Bounds on H₈⁶⁺ (regular octagon, R = 1.25 bohr) carried over from other molecules

Two electrons move in the continuum around fixed nuclei: H(1), H(2), H(3), H(4), H(5), H(6), H(7) and H(8) go round a regular octagon of side R, where R = 1.25. In atomic units Ĥ = h₁ + h₂ + 1/r₁₂, with h = −∇²/2 − 1/r_H(1) − 1/r_H(2) − 1/r_H(3) − 1/r_H(4) − 1/r_H(5) − 1/r_H(6) − 1/r_H(7) − 1/r_H(8). Energies omit the nuclear repulsion, 8·1/1.25 + 8·1/2.31 + 8·1/3.018 + 4·1/3.266 ≈ 13.739. The point group is D8h, with H(1) at (1.63, 0, 0) and the others placed by symmetry. How well do certified results for other charges and sizes bound the energy E of its lowest singlet and triplet, with no new integral?

Bounds are rounded outwards (lower ones down, upper ones up), with L/κ and its weighted sum rounded down and the cost of missing charge up. Percentages come from the printed numbers.

Let another molecule have the certified lower bound L, and fit on some of these centres when enlarged κ times. Scaling gives κT − ΣZ/r + 1/r₁₂ ≥ L/κ with its charges Z, where T is the kinetic energy. Averaging over equivalent placings shares those charges out. From a library of solved molecules of comparable charge and size, a linear program picks some, with weights w that use no more repulsion than Ĥ has (Σw ≤ 1), and leave a share t = 1 − Σwκ ≥ 0 of T. If charges totalling z are missing once w is rounded down, they and tT are bounded like a hydrogenic atom, which costs z²/t for singlets and 5z²/(8t) for triplets. Then E is at least Σ wL/κ less that cost. Each row names a molecule, its charges and the centres that it is put on, and κ is the first two centres' distance here over that in the molecule (rounded up if irrational). The linear program is run with molecules of up to two, seven and then eight centres, and a run is left out if it closes under a tenth of the remaining gap to the direct upper bound below.

singlets of diatomics | L | κ | Z at H(1) | L/κ | w
Li₂⁴⁺ (3, 3) on H(1), H(3) | −10.670 | 2.309699/3 ≈ 0.7699 | 0.75 | −13.859 | 0.176
Be₂⁶⁺ (4, 4) on H(1), H(3) | −18.805 | 2.309699/2.5 ≈ 0.92388 | 1 | −20.355 | 0.646
B₂⁸⁺ (5, 5) on H(1), H(4) | −29.508 | 3.017767/2 ≈ 1.50889 | 1.25 | −19.557 | 0.176
weighted sum |  | 0.99789352 | 0.998 | −19.0306 | 0.998

With z = 8·0.002 and t = 0.00210648, E ≥ −19.0306 − 0.1216 = −19.1522.

singlets of up to four centres | L | κ | Z at H(1) | L/κ | w
Li₂⁴⁺ (3, 3) on H(1), H(2) | −10.670 | 1.25/3 = 5/12 | 0.75 | −25.608 | 0.172
C₂¹⁰⁺ (6, 6) on H(1), H(2) | −43.354 | 1.25/1.5 = 5/6 | 1.5 | −52.025 | 0.086
He₄⁶⁺ (2, 2, 2, 2) on H(1), H(3), H(5), H(7) | −9.692 | 2.309699/2 ≈ 1.15485 | 1 | −8.393 | 0.741
weighted sum |  | 59944631/60000000 | 0.999 | −15.0980 | 0.999

With z = 8·0.001 and t = 55369/60000000, E ≥ −15.0980 − 0.0694 = −15.1674.

triplets of diatomics | L | κ | Z at H(1) | L/κ | w
Li₂⁴⁺ (3, 3) on H(1), H(3) | −10.670 | 2.309699/3 ≈ 0.7699 | 0.75 | −13.859 | 0.176
Be₂⁶⁺ (4, 4) on H(1), H(3) | −18.805 | 2.309699/2.5 ≈ 0.92388 | 1 | −20.355 | 0.646
B₂⁸⁺ (5, 5) on H(1), H(4) | −29.508 | 3.017767/2 ≈ 1.50889 | 1.25 | −19.557 | 0.176
weighted sum |  | 0.99789352 | 0.998 | −19.0306 | 0.998

With z = 8·0.002 and t = 0.00210648, E ≥ −19.0306 − 0.0760 = −19.1066.

triplets of up to four centres | L | κ | Z at H(1) | L/κ | w
Li₂⁴⁺ (3, 3) on H(1), H(2) | −10.670 | 1.25/3 = 5/12 | 0.75 | −25.608 | 0.189
C₂¹⁰⁺ (6, 6) on H(1), H(2) | −44.837 | 1.25/1.25 = 1 | 1.5 | −44.837 | 0.094
Li₂H₂⁶⁺ (3, 1, 3, 1) on H(1), H(3), H(5), H(7) | −12.790 | 2.309699/2 ≈ 1.15485 | 1 | −11.076 | 0.715
weighted sum |  | 0.99846775 | 0.99775 | −16.9740 | 0.998

With z = 8·0.00225 and t = 0.00153225, E ≥ −16.9740 − 0.1322 = −17.1062.

Solving this system directly shows the losses. In brackets is each bound's distance from the direct upper bound, relative to the ionization energy (the ion's ground energy, from a separate trial function, less this level's upper bound: −4.367 + 8.163 = 3.796 for ¹A₁g, −4.367 + 7.842 = 3.475 for ³E₁u):

spin | direct enclosure | direct, without electron repulsion | carried lower bounds | carried upper bound
singlet | [−8.1633063, −8.1632157] | −8.738 (15%) | −19.1522 (289%), −15.1674 (185%) | none available
triplet | [−7.842855, −7.842674] | −8.264 (12%) | −19.1066 (324%), −17.1062 (267%) | none available